The 6gσ level of OH⁸⁺ at R = 8 bohr

An electron in ℝ³ has H = −½Δ − 8/r_A − 1/r_B in atomic units, with A and B fixed 8 apart. In ξ = (r_A+r_B)/8 and η = (r_B−r_A)/8, 6gσ has axial angular momentum m = 0, one node in ξ and 4 nodes in η. We enclose the 6gσ eigenvalue E.

Bounds are rounded outwards (lower ones down, upper ones up). Gaps and percentages come from the printed numbers, unless stated otherwise.

At R = 0 the level is the 6g state of charge 9, at −9/8. 2sσ, 3pσ, 4dσ, 5fσ and 6gσ never cross, so at large R they end at −8 (n = 2 on A), −32/9 (n = 3 on A), −2 (n = 4 on A), −32/25 (n = 5 on A) and −8/9 (n = 6 on A), 6gσ with parabolic numbers n₁ = 1, n₂ = 4. The multipole series −8/9 − 1/R − 27/(8R²) − 171/(32R³) estimates −1.0771, without proof.

With E = −(1/32)p², 2r_Ar_B(H−E) splits into
X = −∂(ξ²−1)∂ + p²(ξ²−1) − 72ξ on ξ > 1 and Y = −∂(1−η²)∂ + p²(1−η²) − 56η on |η| < 1.
Let α be X's second eigenvalue, and β Y's fifth. Both grow with p, and they cancel at the p of 6gσ. So any p and λ with α ≥ λ ≥ −β prove E ≥ −(1/32)p², and the reverse inequalities prove the reverse.

For a lower bound take p = 6.2 and λ = −50, and put ν = 72/2p = 180/31 and x = 12.4(ξ−1). Expand in Laguerre functions, f = e^(−x/2) Σ cₖLₖ(x). X is the diagonal 24.8(k+1/2) − ν(ν−1) − 72, plus D†D with D = x d/dx + x/2 − 149/31. D†D is a sum of squares that link neighbouring k. Dropping the squares that reach k ≥ 3 can only lower X + 50. It leaves a diagonal tail ≥ 36.8 and this form, exact in the proof and rounded here:
−37.51c₀² − 12.71c₁² + 12.09c₂² + (4.806c₀ + c₁)² + (3.806c₁ + 2c₂)².
Gaussian elimination, here and below on the exact form, gives the pivots −14.4 (c₀), 4.38 (c₁), 2.87 (c₂). Each negative one counts an eigenvalue under λ, and with one negative pivot, α ≥ −50.

On series Σ (2l+1)uₗPₗ(η) of Legendre polynomials, Y − 50 has the form Σ [(2l+1)(l²+l−106)uₗ² + 56(l+1)(uₗ−uₗ₊₁)² + 38.44(l+1)(l+2)(uₗ−uₗ₊₂)²/(2l+3)]. Dropping the squares that reach l ≥ 10 leaves a tail ≥ 4 and this symmetric 10×10 band matrix:
l | diagonal | to l+1 | to l+2 | pivot
0 | −24.37 | −56 | −25.63 | −24.4
1 | −97.87 | −112 | −46.13 | 30.8
2 | −128.5 | −168 | −65.90 | −193
3 | −134.4 | −224 | −85.42 | 114
4 | −99.27 | −280 | −104.8 | −248
5 | −10.39 | −336 | −124.2 | 523
6 | 144.3 | −392 | −143.5 | 131
7 | 377.0 | −448 | −162.8 | −1083
8 | 517.5 | −504 | – | 1145
9 | 362.8 | – | – | 271
With 4 negative pivots, β ≥ 50 and E ≥ −(1/32)(6.2)² ≥ −1.21.

For an upper bound keep every square, but set the coefficients with k ≥ 3 or l ≥ 10 to zero, which can only raise α and β. At p = 5.7, λ = −53 and ν = 120/19, X + 53 gives
−41.17c₀² − 18.37c₁² + 4.427c₂² + (5.316c₀ + c₁)² + (4.316c₁ + 2c₂)² + (3.316c₂)²,
with pivots −12.9 (c₀), 3.44 (c₁), −2.23 (c₂), so α < −53. Y − 53 gives Σ [(2l+1)(l²+l−109)uₗ² + 56(l+1)(uₗ−uₗ₊₁)² + 32.49(l+1)(l+2)(uₗ−uₗ₊₂)²/(2l+3)]:
l | diagonal | to l+1 | to l+2 | pivot
0 | −31.34 | −56 | −21.66 | −31.3
1 | −114.0 | −112 | −38.99 | −13.9
2 | −157.6 | −168 | −55.70 | 242
3 | −175.8 | −224 | −72.2 | −72.4
4 | −152.7 | −280 | −88.61 | 476
5 | −75.83 | −336 | −105.0 | −12.8
6 | 66.91 | −392 | −121.3 | 9516
7 | 287.6 | −448 | −137.6 | 511
8 | 598.2 | −504 | – | 257
9 | 1011 | – | – | −503
With 5 negative pivots, β < 53 and E < −1.01.

Keeping N Laguerre and L Legendre terms, and tuning p, gives these bounds on E. The spreads are the distances between the two bounds on α, and on β, at the true p.
N | L | α spread | β spread | lower | upper | gap/(−E) | time
0 | 0 | – | – | −10.5 | none | – | 6 ms
3 | 6 | 2 | 46 | −3.30 | −0.82 | 231% | 7 ms
3 | 8 | 2 | 24 | −1.94 | −0.94 | 93% | 10 ms
3 | 10 | 2 | 4 | −1.15 | −1.03 | 11% | 8 ms
4 | 12 | 0.03 | 0.9 | −1.088 | −1.070 | 1.7% | 9 ms
4 | 14 | 0.03 | 0.02 | −1.0741 | −1.0729 | 0.11% | 9 ms
5 | 16 | 0.0001 | 0.0002 | −1.0731402 | −1.0731331 | 0.00066% | 10 ms
6 | 18 | 7×10⁻⁹ | 1×10⁻⁶ | −1.073134204 | −1.073134183 | 2.0×10⁻⁶% | 9 ms
The first row, with no squares, solves 6p + 36/p − 1296/p² = 108. With long cuts but one whole group of squares omitted, the bound is −2.80 without 56(1−η) (161% too low), −2.39 without p²(1−η²) (123% too low) and −1.33 without D†D (24% too low). The estimate −1.0771 was 0.37% too low.

Uncertified, the eigenfunctions of X and Y for 6gσ have ⟨ξ⟩ = 1.345, ⟨ξ²⟩ = 1.890, ⟨η⟩ = 0.029 and ⟨η²⟩ = 0.267. So ⟨1/r_A⟩ = (1/4)(1.345 + 0.029)/(1.890 − 0.267) = 0.212, ⟨1/r_B⟩ = (1/4)(1.345 − 0.029)/(1.890 − 0.267) = 0.203. Their unrounded values give ⟨−½Δ⟩ = 0.822 and, by the virial theorem, dE/dR = 0.031.

Stretching OH⁸⁺ in 6gσ, cuts that reach a gap of 0.01% before rounding give:
R | p | N | L | E
4 | 3.2 | 5 | 12 | [−1.2692, −1.2690]
8 | 5.9 | 5 | 15 | [−1.0732, −1.0731]
12 | 8.5 | 5 | 18 | [−0.99776, −0.99772]
20 | 14 | 4 | 22 | [−0.94794, −0.94784]
30 | 20 | 4 | 27 | [−0.92618, −0.92613]
60 | 40 | 4 | 37 | [−0.90656, −0.90650]
At R = 4 the level is below both its limits, so neither −9/8 nor −8/9 bounds it from below.